Confining the equilibrium size of ¹A₁ in two electrons on charges 3/2, 3/2 and 1/2 (equilateral triangle)

Two electrons move in the continuum around fixed point charges: X(1), X(2) and X(3) form an equilateral triangle of side R. In atomic units Ĥ = h₁ + h₂ + 1/r₁₂ + C/R, with h = −∇²/2 − (3/2)/r_X(1) − (3/2)/r_X(2) − (1/2)/r_X(3). Here C/R is the centres' exact repulsion, so C is 2·(3/4)/1 + (9/4)/1 = 3.75. The point group is C2v, with X(1) at (0, 0.50, −0.12)R, X(2) at (0, −0.50, −0.12)R and X(3) at (0, 0, 0.74)R. E(R) is the lowest level in ¹A₁ (totally symmetric). Where is its minimum, with the shape held fixed?

Bounds are rounded outwards (lower ones down, upper ones up), and each chord's constant term comes from its rounded slope. Gaps and the percentage come from the printed numbers, and the gaps are rounded up.

At each size, h is replaced by certified lower bounds on its levels, and 1/r₁₂ by the smaller (Q r₁₂ Q)⁻¹ on a set Q of orbital pairs. That is Bazley's lower bound on E, and it also gives a ρ below the next level. A normalized ψ of K correlated Gaussians gives the upper bound λ, with residual r = (Ĥ − λ)ψ. For a shift c that makes Ĥ + c positive, (Ĥ − E)(Ĥ − ρ)/(Ĥ + c) ≥ 0. This weighted form of Temple's inequality puts E within the gap μ(ρ + c)/(ρ − λ) of λ, for a certified μ ≥ ⟨r|(Ĥ + c)⁻¹|r⟩, rounded up far enough to cover the rounding of λ. An uncertified scan with a small basis locates the well and guides the choice of sizes. At R = 1.67, where ρ = −1.045 and c = 6.155:

K | λ | weighted gap
8 | −2.0753 | 0.0138·5.11/1.0303 ≤ 0.0685
16 | −2.0801 | 0.00305·5.11/1.0351 ≤ 0.0151
32 | −2.08119 | 0.000431·5.11/1.03619 ≤ 0.00213
64 | −2.081352 | 4.78×10⁻⁵·5.11/1.036352 ≤ 0.000236
128 | −2.0813692 | 5.44×10⁻⁶·5.11/1.0363692 ≤ 0.0000269
256 | −2.08137098 | 7.35×10⁻⁷·5.11/1.03637098 ≤ 0.00000363

The well's lowest upper bound is U = −2.08137098, at R = 1.67. Other sizes, each with its own c, can do with fewer Gaussians where they lie well above that:

R | Bazley | ρ | K | λ | weighted gap | best lower bound L | seconds
0.5 | −0.0018 | 2.280 | 8 | 0.0687 | 0.0132·10.88/2.2113 ≤ 0.0650 | 0.0037 | 5.1
1.1 | −1.9873 | −0.532 | 16 | −1.9412 | 0.00296·6.059/1.4092 ≤ 0.0128 | −1.9540 | 5.0
1.45 | −2.1052 | −0.917 | 64 | −2.069245 | 4.97×10⁻⁵·5.297/1.152245 ≤ 0.000229 | −2.069474 | 8.8
1.59 | −2.1118 | −1.004 | 128 | −2.0800130 | 4.81×10⁻⁶·5.238/1.0760130 ≤ 0.0000235 | −2.0800365 | 19
1.64 | −2.1114 | −1.030 | 128 | −2.0811750 | 4.64×10⁻⁶·5.084/1.0511750 ≤ 0.0000225 | −2.0811975 | 20
1.659 | −2.1114 | −1.039 | 256 | −2.08133949 | 6.70×10⁻⁷·5.101/1.04233949 ≤ 0.00000328 | −2.08134277 | 65
1.666 | −2.1114 | −1.043 | 256 | −2.08136467 | 7.80×10⁻⁷·5.107/1.03836467 ≤ 0.00000384 | −2.08136851 | 60
1.67 | −2.1109 | −1.045 | 256 | −2.08137098 | 7.35×10⁻⁷·5.11/1.03637098 ≤ 0.00000363 | −2.08137461 | 58
1.679 | −2.1108 | −1.049 | 256 | −2.08136432 | 7.99×10⁻⁷·5.118/1.03236432 ≤ 0.00000397 | −2.08136829 | 55
1.686 | −2.1107 | −1.052 | 256 | −2.08133972 | 7.55×10⁻⁷·5.124/1.02933972 ≤ 0.00000376 | −2.08134348 | 59
1.705 | −2.1100 | −1.061 | 256 | −2.08119128 | 7.95×10⁻⁷·5.14/1.02019128 ≤ 0.00000401 | −2.08119529 | 51
1.755 | −2.1079 | −1.082 | 128 | −2.0802882 | 6.15×10⁻⁶·4.982/0.9982882 ≤ 0.0000307 | −2.0803189 | 18
1.87 | −2.1017 | −1.126 | 64 | −2.076074 | 4.95×10⁻⁵·5.069/0.950074 ≤ 0.000265 | −2.076339 | 8.0
2.15 | −2.0801 | −1.253 | 64 | −2.060460 | 4.75×10⁻⁵·5.003/0.807460 ≤ 0.000295 | −2.060755 | 9.5
2.7 | −2.0490 | −1.475 | 32 | −2.03855 | 0.000336·4.737/0.56355 ≤ 0.00283 | −2.04138 | 5.4
2.85 | −2.0471 | −1.510 | 64 | −2.037483 | 2.97×10⁻⁵·4.775/0.527483 ≤ 0.000269 | −2.037752 | 9.1
3.05 | −2.0455 | −1.541 | 32 | −2.03873 | 0.000258·4.83/0.49773 ≤ 0.00251 | −2.04124 | 6.8
3.4 | −2.0510 | −1.571 | 32 | −2.04699 | 0.000169·4.927/0.47599 ≤ 0.00175 | −2.04874 | 5.7
4 | −2.0714 | −1.586 | 32 | −2.068275 | 8.08×10⁻⁵·5.077/0.482275 ≤ 0.000851 | −2.069126 | 6.8

Scaling lengths by R turns R²Ĥ into a kinetic energy plus R times a fixed potential, so R²E is concave and lies above its chords. Between sizes a and b, R²(E − U) is therefore at least its own chord less |U|(R − a)(b − R). Give each size with L > U the reach w = R√((L − U)/|U|), rounded down. By Cauchy–Schwarz, E stays above U between two sizes whose reaches add up to more than the step between them:

R | L − U | w | w + next w, against the step
0.5 | 2.08507098 | 0.5 | 0.772 > 0.6
1.1 | 0.12737098 | 0.272 | 0.381 > 0.35
1.45 | 0.01189698 | 0.109 | 0.1492 > 0.14
1.59 | 0.00133448 | 0.0402 | 0.0551 > 0.05
1.64 | 0.00017348 | 0.0149 | 0.021 > 0.019
1.659 | 0.00002821 | 0.0061 | 0.00791 > 0.007
1.666 | 0.00000247 | 0.00181 | —
1.67 | −0.00000363 | no reach | —
1.679 | 0.00000269 | 0.0019 | 0.00802 > 0.007
1.686 | 0.00002750 | 0.00612 | 0.02172 > 0.019
1.705 | 0.00017569 | 0.0156 | 0.055 > 0.05
1.755 | 0.00105208 | 0.0394 | 0.1313 > 0.115
1.87 | 0.00503198 | 0.0919 | 0.3049 > 0.28
2.15 | 0.02061598 | 0.213 | 0.587 > 0.55
2.7 | 0.03999098 | 0.374 | 0.786 > 0.15
2.85 | 0.04361898 | 0.412 | 0.835 > 0.2
3.05 | 0.04013098 | 0.423 | 0.848 > 0.35
3.4 | 0.03263098 | 0.425 | 0.731 > 0.6
4 | 0.01224498 | 0.306 | —

For small R, uniting the centres and dropping the electrons' repulsion (1s², charge 7/2) gives E ≥ −12.25 + 3.75/R, which is at least 0.25 up to R = 0.3. Its reach there is 0.317, and 0.817 > 0.2 joins it to R = 0.5. Over R ≤ 4, then, E is lowest between R = 1.666 and 1.679 (±0.39%), which proves a local minimum. The chords there, rounded down to R²E ≥ 5.79791072 − 6.94769843R and 5.83272279 − 6.96854398R, keep E above −2.0813754 and −2.0813867, so that minimum is in [−2.0813867, −2.08137098]. E is at least −2.037752 at R = 2.85 and down to −2.068275 or less at 4, so a barrier separates the well from the latter size. Scaling a trial function of kinetic energy T from its own size a gives E(R) ≤ T(a/R)² + (λ − T)(a/R). That is weakest between R = 2.15 and 2.7, where T = 1.9355 and 1.9983, and keeps E below −2.019 all the way. So the barrier is between 0.04361898 and 0.0623867 high. The minimum is at least 0.1686133 above separated centres with one 1s electron on a charge 3/2 and one 1s electron on another charge 3/2 (−9/8 − 9/8 = −2.25). Bazley's bounds alone first exceed U at R = 1.1 and 2.15, going outwards.